Spin conditions in density-matrix bounds: CaBr, (7e, 7o)

The bond length is set to 2.59 Å. H is the Coulomb Hamiltonian of 7 electrons in the 7 natural orbitals of a ²A₁ CASSCF/def2-SVP solution, with 24 inner orbitals (13 a₁, 1 a₂, 5 b₁, 5 b₂) kept full. This finite model is defined by its integrals in double precision, and its lower bounds say nothing about the continuum.

Orbitals (C2v labels; main atomic weights; outer means beyond the valence shells):
1 (b₁), 2 (b₂): Br 4pπ
3 (a₁): Br 4pσ
4 (a₁): σ on Ca; Ca 4s 83%, Ca 4p 13%
5 (a₁): outer Br dσ
6 (b₁), 7 (b₂): outer Br dπ

The determinant Φ with occupations |2221000⟩ and unpaired spins up lies at −3248.8617 hartree. E is H's lowest doublet eigenvalue, in millihartree (mEh) from there, and −E will be called the correlation energy. How much does each way of imposing the spin tighten the lower bound, and can the bounds order the doublet and the quartet of this H?

Energy bounds are rounded outwards (lower ones down, upper ones up). The gaps and percentages that follow come from the printed numbers.

⟨H⟩ is linear in the one- and two-electron density matrices (the moments), so its minimum under conditions that every state obeys is a lower bound, here certified in interval arithmetic. The minimizing moments are called the optimum. With annihilators a, occupations n = a†a and their total N, ⟨B†B⟩ ≥ 0 for any linear combination B of monomials aa (D), a†a† (Q) or a†a (G). For aaa (T1) or a†aa (T2), the three-electron terms cancel in ⟨B†B + BB†⟩ ≥ 0. T2′ is ⟨B†B + CC†⟩ ≥ 0, where C is of type a†aa and B adds single annihilators to it.

Full CI (208 ²A₁ functions) gives a state Ψ with the leading weights |2221000⟩ 0.977, |1211110⟩ 0.0042, |2111101⟩ 0.0042, |1121011⟩ 0.0027, |2201200⟩ 0.0026, |2201020⟩ 0.0021 and occupations 1.988, 1.988, 1.977, 1.000, 0.015, 0.015, 0.015. Ψ proves E ≤ −41.183 and is numerically exact, so a lower bound's gap to that is its own slack. The lowest quartet (⁴A₁, led by |1221010⟩ 0.483, |2121001⟩ 0.483) is at most 554.393 and the lowest sextet (⁶B₁, led by |2111011⟩ 0.971, |1121101⟩ 0.024) is at most 1157.4.

With only ⟨X(N − 7)⟩ = 0, for X = 1 or a†a, every spin is admitted. ⟨X(S_z − 1/2)⟩ = 0 admits every S ≥ 1/2. ⟨S²⟩ = 3/4 can also be put on spin-averaged moments. One can also fix ⟨S²⟩ together with any S_z of the doublet. In the top component, S_z = 1/2, which is Ψ's and has 4 ↑ and 3 ↓ electrons, ⟨S₋S₊⟩ = 3/4 − 1/2×3/2 = 0, so ⟨XS₊⟩ = 0 as well.

Lower bounds on E, with gaps over the correlation energy (– was not run):
imposed | moments | DQG | DQG+T1 | DQG+T1+T2′ | seconds | ⟨S²⟩ at DQG
no spin | 209 | −44.88 (9.0%) | −42.139 (2.3%) | −41.234 (0.12%) | 0.1/0.2/1.0 | 0.74
S², averaged | 209 | −44.88 (9.0%) | −42.124 (2.3%) | −41.234 (0.12%) | 0.1/0.2/0.9 | 0.75
S_z = 1/2 alone | 503 | −44.58 (8.2%) | −41.788 (1.5%) | – | 0.4/0.6 | 0.75
S², S_z = 1/2, S₊ | 503 | −44.53 (8.1%) | −41.782 (1.5%) | −41.230 (0.11%) | 0.3/0.6/4.5 | 0.75

The top component closes 9.5% of the averaged DQG gap.

Even in the top component, the DQG optimum violates T1, for example on orbitals 1 [Br 4pπ], 3 [Br 4pσ], 5 [outer Br dσ] and 6 [outer Br dπ]. Take B₁ = a₆↑a₅↓a₁↓ and B₂ = a₅↓a₅↑a₃↓ (braces are anticommutators).
rounded mean of | Ψ | DQG
{B₁†, B₁} = n₁↓n₅↓n₆↑ + (1−n₁↓)(1−n₅↓)(1−n₆↑) = 1 − n₁↓ − n₅↓ − n₆↑ + n₁↓n₅↓ + n₁↓n₆↑ + n₅↓n₆↑ | 0.0029 | 0.0022
{B₂†, B₂} = n₃↓n₅↑n₅↓ + (1−n₃↓)(1−n₅↑)(1−n₅↓) | 0.0049 | −0.0003
{B₁†, B₂} = −[n₅↓ + (1−n₅↓)]a†₁↓a†₆↑a₅↑a₃↓ = −a†₁↓a†₆↑a₅↑a₃↓ | 0.0018 | 0.0026
The last column's −0.0003 for B₂ is already impossible, and the cross term makes it worse. For B = B₁ − B₂, ⟨B†B + BB†⟩ = 0.0022 − 0.0003 − 2×0.0026 = −0.0033, against 0.0042 in Ψ. Alone, this 2×2 block gives E ≥ −44.43, closing 3.0% of the gap.

There too, the DQG optimum violates T2, for example on orbitals 1 [Br 4pπ], 3 [Br 4pσ], 5 [outer Br dσ] and 6 [outer Br dπ]. Take B₁ = a†₆↑a₆↓a₃↓ and B₂ = a†₅↑a₆↓a₁↓.
rounded mean of | Ψ | DQG
{B₁†, B₁} = n₃↓(1−n₆↑)n₆↓ + (1−n₃↓)n₆↑(1−n₆↓) = n₆↑ − n₃↓n₆↑ + n₃↓n₆↓ − n₆↑n₆↓ | 0.0030 | 0.0016
{B₂†, B₂} = n₁↓(1−n₅↑)n₆↓ + (1−n₁↓)n₅↑(1−n₆↓) | 0.0025 | −0.0003
{B₁†, B₂} = −[n₆↓ + (1−n₆↓)]a†₃↓a†₅↑a₆↑a₁↓ = −a†₃↓a†₅↑a₆↑a₁↓ | 0.0018 | 0.0026
The last column's −0.0003 for B₂ is already impossible, and the cross term makes it worse. For B = B₁ − B₂, ⟨B†B + BB†⟩ = 0.0016 − 0.0003 − 2×0.0026 = −0.0039, against 0.0019 in Ψ. Alone, this 2×2 block gives E ≥ −44.36, closing 5.1% of the gap.

With averaged moments, the DQG optimum violates T1, for example on orbitals 3 [Br 4pσ], 4 [σ on Ca] and 5 [outer Br dσ]. For B = a₅↑a₄↑a₃↑, {B†, B} = n₃↑n₄↑n₅↑ + (1−n₃↑)(1−n₄↑)(1−n₅↑) = 1 − n₃↑ − n₄↑ − n₅↑ + n₃↑n₄↑ + n₃↑n₅↑ + n₄↑n₅↑ has the mean 0.003 in the averaged Ψ, but −0.002 in that optimum.

The quartet is bounded with averaged moments and ⟨S²⟩ = 15/4. With the top component's bounds and the two trial energies, that encloses its height above the doublet.
conditions | quartet ≥ | at least | at most
DQG | 300 | 300 − (−41.183) = 341.183 | 554.393 − (−44.53) = 598.923
DQG+T1 | 309 | 309 − (−41.183) = 350.183 | 554.393 − (−41.782) = 596.175
DQG+T1+T2′ | 310 | 310 − (−41.183) = 351.183 | 554.393 − (−41.230) = 595.623
DQG proves that the doublet is the lower of the two in these orbitals, and the last rung pins the splitting to a width of 244.440, or 41% of the trial energies' difference.